Handy–Bessis bounds for the potential x⁴ − 2x³ + 2x on x > 0

A particle is held in x > 0 by a hard wall, where ψ = 0. It has H = ½p² + V, with V = x⁴ − 2x³ + 2x and ħ = m = 1. Bound the lowest level, E₀.

Bounds, including derived ones, are rounded outwards (lower ones down, upper ones up). Widths come from the printed numbers.

The lowest state has no node, so μₜ = ∫xᵗψ dx are the moments of a positive measure. For a test function h, (H − E)h = R with
  R = −0.5h″ + (x⁴ − 2x³ + 2x − E)h.
At E = E₀, ∫Rψ dx = −σh(0), where σ = 0.5|ψ′| at x = 0. Taking h = xᵗ gives
  μₜ₊₄ − 2μₜ₊₃ + 2μₜ₊₁ − Eμₜ − 0.5t(t − 1)μₜ₋₂ + σδₜ₀ = 0
With μ₀ = 1, in terms of E, μ₁, μ₂, μ₃ and μ₄,
  σ = E − 2μ₁ + 2μ₃ − μ₄
  μ₅ = Eμ₁ − 2μ₂ + 2μ₄
  μ₆ = 1 + 2Eμ₁ − 4μ₂ + Eμ₂ − 2μ₃ + 4μ₄
  μ₇ = 2 + 3μ₁ + 4Eμ₁ − 8μ₂ + 2Eμ₂ − 4μ₃ + Eμ₃ + 6μ₄

Their Hankel matrix must be positive, also when weighted by x. For instance,
  μ₃μ₅ − μ₄² = Eμ₁μ₃ − 2μ₂μ₃ + 2μ₃μ₄ − μ₄² ≥ 0
  μ₄μ₆ − μ₅² = μ₄ − E²μ₁² + 4Eμ₁μ₂ − 2Eμ₁μ₄ − 4μ₂² + 4μ₂μ₄ + Eμ₂μ₄ − 2μ₃μ₄ ≥ 0
Where that fails, some h has R > 0 and is not negative at a wall, which the integral above forbids at E₀. At E = 1.8,
  h = x⁴ − 3x³ − 4x² + 13.5x + 0.3
  h″ = 12x² − 18x − 8
  R = x⁸ − 5x⁷ + 2x⁶ + 23.5x⁵ − 34.5x⁴ − 3.2x³ + 28.2x² − 14.7x + 3.46
R is positive for x > 0, with minimum 0.13 at x ≈ 1.28. As h > 0 too, the local energy E + R/h exceeds E, and E₀ > 1.8 (Barta).
At E = 2.25,
  h = x⁶ − 5x⁵ + 25x³ − 5x² − 46x + 0.2
  h″ = 30x⁴ − 100x³ + 150x − 10
  R = x¹⁰ − 7x⁹ + 10x⁸ + 27x⁷ − 67.25x⁶ − 24.75x⁵ + 127.2x⁴ − 16.65x³ − 80.75x² + 28.9x + 4.55
R is positive for x > 0, with minimum 0.30 at x ≈ 0.771. Here h(0) = 0.2, and h changes sign at x ≈ 0.00435 and 2.45. Kept only where h < 0, so that hR < 0, the test function is a trial state of energy below E, so E₀ < 2.25.
The table has the best bounds found as more moments are used, each with an exactly checked h. Diagonalization guides the search for E. The interval's width is relative to the first excitation energy, E₁ − E₀ ≈ 2.90.

moments up to | matrix size | E₀ | width | seconds
x⁴ | 3 | ≥ −0.1 | — | 0.03
x⁶ | 4 | ≥ −0.1 | — | 0.04
x⁸ | 5 | ≥ 1.91 | — | 0.05
x¹⁰ | 6 | [1.92, 2.21] | 0.10 | 0.05
x¹² | 7 | [2.036, 2.15] | 0.039 | 0.06
x¹⁴ | 8 | [2.055, 2.082] | 0.0093 | 0.08
x¹⁶ | 9 | [2.0704, 2.0764] | 0.0021 | 0.09
x²⁰ | 11 | [2.07264, 2.07298] | 1.2×10⁻⁴ | 0.1
x²⁴ | 13 | [2.072789, 2.072808] | 6.6×10⁻⁶ | 0.2
x²⁸ | 15 | [2.07279839, 2.07279925] | 3.0×10⁻⁷ | 0.2

With moments up to x¹⁰: without the matrix weighted by x, only E₀ ≥ 0.2 is found. Any positive factor may multiply both the measure and the test function, which changes the recursion. With moments up to x¹⁰, and factors scaled to the diagonalized state's size:

factor | E₀ | width
exp(−0.6x) | [1.94, 2.31] | 0.13
exp(−1.4x) | [1.96, 2.46] | 0.17
exp(−4x) | [1.84, 2.6] | 0.26
exp(−0.2x²) | [1.98, 2.27] | 0.10
exp(−0.6x²) | [1.99, 2.14] | 0.052
exp(−1.5x²) | [1.85, 2.49] | 0.22

With the factor exp(−0.6x²),
  R = −0.5h″ + 1.2xh′ + (x⁴ − 2x³ − 0.72x² + 2x + 0.6 − E)h
  μₜ₊₄ − 2μₜ₊₃ − 0.72μₜ₊₂ + 2μₜ₊₁ + [0.6(2t + 1) − E]μₜ − 0.5t(t − 1)μₜ₋₂ + σδₜ₀ = 0
At E = 2.06,
  h = x⁸ + 10x⁷ − 75x⁶ + 135x⁵ − 100x⁴ + 86.4x³ − 36x² + 237x + 0.06
  h′ = 8x⁷ + 70x⁶ − 450x⁵ + 675x⁴ − 400x³ + 259.2x² − 72x + 237
  h″ = 56x⁶ + 420x⁵ − 2250x⁴ + 2700x³ − 1200x² + 518.4x − 72
  R = x¹² + 8x¹¹ − 95.72x¹⁰ + 279.8x⁹ − 287.86x⁸ + 108.6x⁷ − 325.3x⁶ + 449.692x⁵ + 515.78x⁴ − 1407.864x³ + 1040.1168x² − 320.7x + 35.9124
R is positive for x > 0, with minimum 0.049 at x ≈ 0.814. Also h > 0, so E₀ > 2.06.
At E = 2.16,
  h = x⁶ + 100x⁵ − 230x⁴ + 90x³ − 20x² − 530x + 2
  h′ = 6x⁵ + 500x⁴ − 920x³ + 270x² − 40x − 530
  h″ = 30x⁴ + 2000x³ − 2760x² + 540x − 40
  R = x¹⁰ + 98x⁹ − 430.72x⁸ + 480x⁷ + 171.24x⁶ − 570.8x⁵ + 496.2x⁴ − 478.8x³ + 301.76x² − 75.2x + 16.88
R is positive for x > 0, with minimum 6.5 at x ≈ 0.882. Here h(0) = 2, and h changes sign at x ≈ 0.00377 and 2.32, so E₀ < 2.16.

moments up to | E₀ with this factor | width | seconds
x⁴ | ≥ 0.2 | — | 0.03
x⁶ | ≥ 0.5 | — | 0.1
x⁸ | [1.81, 2.35] | 0.19 | 0.04
x¹⁰ | [1.99, 2.14] | 0.052 | 0.05
x¹² | [2.064, 2.099] | 0.012 | 0.06
x¹⁴ | [2.066, 2.0740] | 0.0028 | 0.07
x¹⁶ | [2.07251, 2.0740] | 5.1×10⁻⁴ | 0.08
x²⁰ | [2.072773, 2.072821] | 1.7×10⁻⁵ | 0.1
x²⁴ | [2.0727973, 2.07279934] | 7.0×10⁻⁷ | 0.2
x²⁸ | [2.07279880, 2.07279888] | 2.8×10⁻⁸ | 0.2

Let E* be the lowest level for V = x⁴ − 2x³ + x. With test functions exp(−0.6x²) h,
  R = −0.5h″ + 1.2xh′ + (x⁴ − 2x³ − 0.72x² + x + 0.6 − E)h
  μₜ₊₄ − 2μₜ₊₃ − 0.72μₜ₊₂ + μₜ₊₁ + [0.6(2t + 1) − E]μₜ − 0.5t(t − 1)μₜ₋₂ + σδₜ₀ = 0
  σ = −0.6 + E − μ₁ + 0.72μ₂ + 2μ₃ − μ₄
  μ₅ = −1.8μ₁ + Eμ₁ − μ₂ + 0.72μ₃ + 2μ₄
  μ₆ = 1 − 3.6μ₁ + 2Eμ₁ − 5μ₂ + Eμ₂ + 0.44μ₃ + 4.72μ₄
At E = 0.7,
  h = x⁶ − 8x⁵ + 10x⁴ + 30x³ − 20x² + 47x + 0.4
  h′ = 6x⁵ − 40x⁴ + 40x³ + 90x² − 40x + 47
  h″ = 30x⁴ − 160x³ + 120x² + 180x − 40
  R = x¹⁰ − 10x⁹ + 25.28x⁸ + 16.76x⁷ − 88.1x⁶ + 28.2x⁵ − 17.2x⁴ + 130.36x³ − 59.288x² − 37.9x + 19.96
R is positive for x > 0, with minimum 0.64 at x ≈ 0.576. Also h > 0, so E* > 0.7.
At E = 1.08,
  h = x⁶ + 20x⁵ − 50x⁴ + 5x³ − 8x² − 70x + 1
  h′ = 6x⁵ + 100x⁴ − 200x³ + 15x² − 16x − 70
  h″ = 30x⁴ + 400x³ − 600x² + 30x − 16
  R = x¹⁰ + 18x⁹ − 90.72x⁸ + 91.6x⁷ + 44.72x⁶ + 2.8x⁵ − 79.24x⁴ − 144x³ + 213.92x² − 64.4x + 7.52
R is positive for x > 0, with minimum 0.57 at x ≈ 1.07. Here h(0) = 1, and h changes sign at x ≈ 0.0143 and 2.42, so E* < 1.08.
Moments up to x²⁸ put E* in [0.95022773, 0.95022791], and E* − E₀ in [−1.12257115, −1.12257089].